Five pairs in 10 levels of a rectangular box, with a separable coupling

A grain has 10 twofold levels at ε₁, …, ε₁₀ = 0, 1.5, 1.6, 2.8, 4.7, 6.7, 6.9, 8.3, 8.7, 9. With b_i† creating a pair in level i and n_i = b_i†b_i = 0 or 1, H = Σ 2ε_i n_i − Σ G_ij b_i†b_j, where G_ij = 3.2·ij/100. Bound the lowest energy E of 10 electrons that are all paired (252 states).

Bounds are rounded outwards (lower ones down, upper ones up). Gaps come from the printed numbers.

The best single filling of five levels gives E ≤ 21.2 − 1.76 = 19.44. Second-order perturbation theory lowers that by 1.6²/6.2 + 1.12²/3.632 + 1.44²/6.208 + 1.28²/5.952 + … (25 terms) ≈ 2.652, to 16.788, which the bounds below show to be over E. ⟨H⟩ is linear in the positive matrix P_ij = ⟨b_i†b_j⟩ of trace 5, and a single pair's energies are ≥ −0.40, 0.69, 3.05, 4.20, …, so E ≥ 5·(−0.40) = −2.00. Yang's cap of 5·6/10 = 3 on P's eigenvalues gives E ≥ 3·(−0.40) + 2·0.69 ≥ 0.18.

Projected BCS gives E ≤ 10.966 and diagonalization gives E ≤ 10.962, a gain of 8.478 on the single filling, and gaps are shares of that. Minimizing ⟨H⟩ under more and more conditions that every state obeys (⪰ 0 marks a Gram matrix) gives lower bounds:
(1) P ⪰ 0, ⟨n_i⟩ ≤ 1 and Σ⟨n_i⟩ = 5 (55 moments, 30 ms): E ≥ −0.660, gap 137%. This optimum has |P(1,3)| = 1.00, above √((1 − ⟨n₁⟩)(1 − ⟨n₃⟩)) = √((1 − 1.00)(1 − 1.00)), which (2) forbids.
(2) Holes, ⟨b_i b_j†⟩ ⪰ 0 (55 moments, 30 ms): E ≥ 1.718, gap 109%.
(3) Positive density matrices for all 45 sets of two levels (100 moments, 0.1 s): E ≥ 1.718, no gain to these digits.
(4) ⟨n_i n_j⟩ ⪰ 0 and Σ_j ⟨n_i n_j⟩ = 5⟨n_i⟩ (100 moments, 0.1 s): E ≥ 10.861, gap 1.2%. This optimum violates (5), with the eigenvalue −0.0055 at k = 4.
(5) The 20 matrices ⟨m b_i†b_j + (1 − m) b_j b_i†⟩ ⪰ 0, with m = n_k or 1 − n_k and i, j ≠ k (100 moments, 0.2 s): E ≥ 10.861, no gain to these digits.
(6) Both halves of (5) separately, with Σ_(k≠i,j) ⟨n_k b_i†b_j⟩ = 4 P_ij for i ≠ j (460 moments, 0.3 s): E ≥ 10.879, gap 0.98%.
At (5), dropping (2) gives 10.848, (3) gives 2.649 and (4) gives 6.660.

Some of the moments at some of these optima (uncertified), beside the trial states':
optimum | (1) | (2) | (4) | projected BCS | diagonalization
⟨n₁⟩ | 1.00 | 0.65 | 0.99 | 0.99 | 0.99
⟨n₂⟩ | 0.56 | 0.50 | 0.92 | 0.92 | 0.92
⟨n₃⟩ | 1.00 | 0.50 | 0.85 | 0.86 | 0.86
⟨n₄⟩ | 0.62 | 0.50 | 0.68 | 0.68 | 0.69
⟨n₅⟩ | 0.34 | 0.50 | 0.38 | 0.39 | 0.39
⟨n₆⟩ | 0.24 | 0.41 | 0.22 | 0.22 | 0.22
⟨n₇⟩ | 0.30 | 0.50 | 0.26 | 0.26 | 0.26
⟨n₈⟩ | 0.27 | 0.44 | 0.21 | 0.21 | 0.21
⟨n₉⟩ | 0.31 | 0.50 | 0.23 | 0.23 | 0.23
⟨n₁₀⟩ | 0.36 | 0.50 | 0.25 | 0.25 | 0.25
P(5,1) | 0.58 | 0.42 | 0.06 | 0.06 | 0.06
P(5,4) | 0.46 | 0.50 | 0.32 | 0.27 | 0.27
P(5,6) | 0.28 | 0.45 | 0.28 | 0.24 | 0.24
P(5,7) | 0.32 | 0.50 | 0.26 | 0.25 | 0.25
P(5,10) | 0.35 | 0.50 | 0.21 | 0.25 | 0.24
P's top eigenvalue | 5.00 | 4.72 | 2.09 | 2.07 | 2.07

In all, E is 10.879 to 10.962, with the lower bound from step (6), whose own certificate isn't printed. Other sectors are bounded by separate runs of step (6) and of the trial states. A single electron added to level 6 blocks it and brings ε = 6.7, for an energy of 19.935 to 19.984, while 5 pairs have 10.879 to 10.962 and 6 have 19.115 to 19.195. The first minus the mean of the other two, an odd–even difference, is 4.856 to 4.987, so an unpaired electron in this level costs energy.